Lower bounds from smaller clusters, for charges (−1, −1, −1, +2, +1) of masses (2, 1.5, 1.5, 1, 1)

Five point charges move in continuous three-dimensional space, with H = Σ pᵢ²/2mᵢ + Σᵢ<ⱼ qᵢqⱼ/rᵢⱼ and ħ = 1. Particles 1 to 5 have charges −1, −1, −1, +2, +1 and masses 2, 1.5, 1.5, 1, 1. E is the bottom of the spectrum, at zero total momentum, with identical particles symmetric in space. Labels such as 14 name groups of particles. Bound E by splitting H.

Bounds are rounded outwards (lower ones down, upper ones up), with each ν in the sums over pairs rounded down. Gaps, and percentages of them, come from the printed numbers.

If H is split into pieces, E is at least the sum of their ground energies. An attraction −g/r with kinetic energy νk²/2, where the momentum k is conjugate to the separation, has the ground energy −g²/(2ν). An isolated pair has ν = 1/mᵢ + 1/mⱼ:
attracting pairs | g | ν | energy alone
14 | 2 | 1.5 | −4/3
15 | 1 | 1.5 | −1/3
24, 34 | 2 | 5/3 | −1.2
25, 35 | 1 | 5/3 | −0.3

Drop the repulsions (12, 13, 23, 45) and divide each particle's kinetic energy equally among its attractions. Rounded down, the pairs get ν₁₄ = ν₁₅ = 7/12; ν₂₄ = ν₂₅ = ν₃₄ = ν₃₅ = 2/3, so E ≥ −½[4/(7/12) + 1/(7/12) + 2 × 4/(2/3) + 2 × 1/(2/3)] ≥ −11.7858. Better, particle 1 gives 0.81 to 14 and 0.19 to 15; 2 gives 0.86 to 24 and 0.14 to 25; 3 gives 0.86 to 34 and 0.14 to 35; 4 gives 0.44 to 14, 0.28 to 24 and 0.28 to 34; 5 gives 1/3 to 15, 1/3 to 25 and 1/3 to 35. Then ν₁₄ = 0.845; ν₁₅ = 0.4283; ν₂₄ = ν₃₄ = 0.8533; ν₂₅ = ν₃₅ = 0.4266, and E ≥ −½[4/0.845 + 1/0.4283 + 2 × 4/0.8533 + 2 × 1/0.4266] ≥ −10.5661.

At zero total momentum p₁ can be eliminated, and any combination Σcₙpₙ with cⱼ − cᵢ = 1 (and c₁ = 0) is conjugate to the separation of i and j. A semidefinite program picks
k₁₄ = 0.595p₂ + 0.595p₃ + p₄ + 0.44p₅, ν₁₄ = 1.138
k₁₅ = 0.372p₂ + 0.372p₃ + 0.27p₄ + p₅, ν₁₅ = 0.726
k₂₄ = −0.653p₂ + 0.347p₄ − 0.142p₅, ν₂₄ = 1.23
k₂₅ = −0.424p₂ + 0.006p₃ − 0.087p₄ + 0.576p₅, ν₂₅ = 0.758
k₃₄ = −0.653p₃ + 0.347p₄ − 0.142p₅, ν₃₄ = 1.23
k₃₅ = 0.006p₂ − 0.424p₃ − 0.087p₄ + 0.576p₅, ν₃₅ = 0.758
To three decimals, Σνk² is 1.164p₂² + 1.164p₃² + 1.499p₄² + 1.499p₅² + 0.999p₂·p₃ + 0.998p₂·p₄ + 0.999p₂·p₅ + 0.998p₃·p₄ + 0.999p₃·p₅ + 0.999p₄·p₅, and twice the kinetic energy is 1.167p₂² + 1.167p₃² + 1.5p₄² + 1.5p₅² + p₂·p₃ + p₂·p₄ + p₂·p₅ + p₃·p₄ + p₃·p₅ + p₄·p₅. Unrounded, the latter minus the former is positive semidefinite. So E ≥ −½[4/1.138 + 1/0.726 + 2 × 4/1.23 + 2 × 1/0.758] ≥ −7.0175.

A triple can also keep part of a repulsion. Each takes a positive part of the kinetic form, which fixes its three ν (rounded here, with their shares of the isolated values; the rest of each is spent in triples that lack that pair). Its energy is at least inf (hφ)/φ for its Hamiltonian h and any φ > 0 (Barta). Here log φ is a polynomial of 255 terms in compactified distances, and Bernstein expansions verify the infimum. With optimized shares:
145: potential −0.52/r₁₄ − 0.74/r₁₅ + 0.7/r₄₅, with ν₁₄ = 0.3809 (25%), ν₁₅ = 0.7157 (48%), ν₄₅ = 0.1176 (5.9%). Its pair 15 alone would have −0.3826, and the triple is above −0.38505.
245 (and likewise 345): potential −0.5/r₂₄ − 0.69/r₂₅ + 0.65/r₄₅, with ν₂₄ = 0.4368 (26%), ν₂₅ = 0.7448 (45%), ν₄₅ = 0.0846 (4.2%). Its pair 25 alone would have −0.3196, and the triple is above −0.32135.
124 (and likewise 134): potential −0.74/r₁₄ − 0.8/r₂₄ + 0.89/r₁₂, with ν₁₄ = 0.5137 (34%), ν₂₄ = 0.5961 (36%), ν₁₂ = 0.0671 (5.8%). Its pair 24 alone would have −0.5368, and the triple is above −0.54103.
234: potential −0.7/r₂₄ − 0.7/r₃₄ + 0.82/r₂₃, with ν₂₄ = 0.5269 (32%), ν₃₄ = 0.5269 (32%), ν₂₃ = 0.0414 (3.1%). Its pair 24 alone would have −0.4650, and the triple is above −0.46890.
125 (and likewise 135): potential −0.13/r₁₅ − 0.13/r₂₅ + 0.11/r₁₂, with ν₁₅ = 0.1776 (12%), ν₂₅ = 0.1868 (11%), ν₁₂ = 0.0032 (0.27%). Its pair 15 alone would have −0.04758, and the triple is above −0.06177.
235: potential −0.18/r₂₅ − 0.18/r₃₅ + 0.18/r₂₃, with ν₂₅ = 0.2413 (14%), ν₃₅ = 0.2413 (14%), ν₂₃ = 0.0035 (0.26%). Its pair 25 alone would have −0.06714, and the triple is above −0.07872.
So E ≥ −0.38505 − 2 × 0.32135 − 2 × 0.54103 − 0.46890 − 2 × 0.06177 − 0.07872 ≥ −2.7810.

From above, 300 correlated Gaussians give E ≤ −2.2948, in ball arithmetic. Relative to that energy:
pieces | E ≥ | gap | seconds
pairs, equal shares | −11.7858 | 414% | –
pairs, tuned shares | −10.5661 | 360% | –
pairs, mixed momenta | −7.0175 | 206% | 0.05
triples | −2.7810 | 21% | 150
Thus −2.7810 ≤ E ≤ −2.2948, from the row for triples. Triples close 90% of the gap that pairs leave.

The rest is uncertified. The triples' own trial energies add up to −2.7618, so up to about 3.9% of their gap comes from bounding them, and the rest from the splitting. With the repulsions dropped, the best triples would give about −6.83. In the Gaussian state the repulsion is 1.16 (12, 13), 0.501 (23) and 0.838 (45), or 53% of the pairs' gap of 4.7227. Each triple's mean in that state exceeds its bound. The last column is the loss, relative to |E|, of the best splitting without that triple and its copies.
triple | mean | excess, over all copies | loss without it
145 | −0.33492 | 0.05013 | 11%
245 (×2) | −0.26854 | 0.10562 | 26%
124 (×2) | −0.46586 | 0.15034 | 46%
234 | −0.39101 | 0.07789 | 18%
125 (×2) | −0.02937 | 0.06480 | 1.2%
235 | −0.04136 | 0.03736 | 0.94%

The relaxations' optimal ⟨1/r⟩, beside the Gaussian state's:
pairs | coupling | pairs' optimum | triples' optimum | Gaussians
12, 13 | +1 | dropped | 0.40 | 0.580
14 | −2 | 1.76 | 0.99 | 1.09
15 | −1 | 1.38 | 0.67 | 0.489
23 | +1 | dropped | 0.36 | 0.501
24, 34 | −2 | 1.63 | 0.87 | 0.852
25, 35 | −1 | 1.32 | 0.62 | 0.506
45 | +2 | dropped | 0.34 | 0.419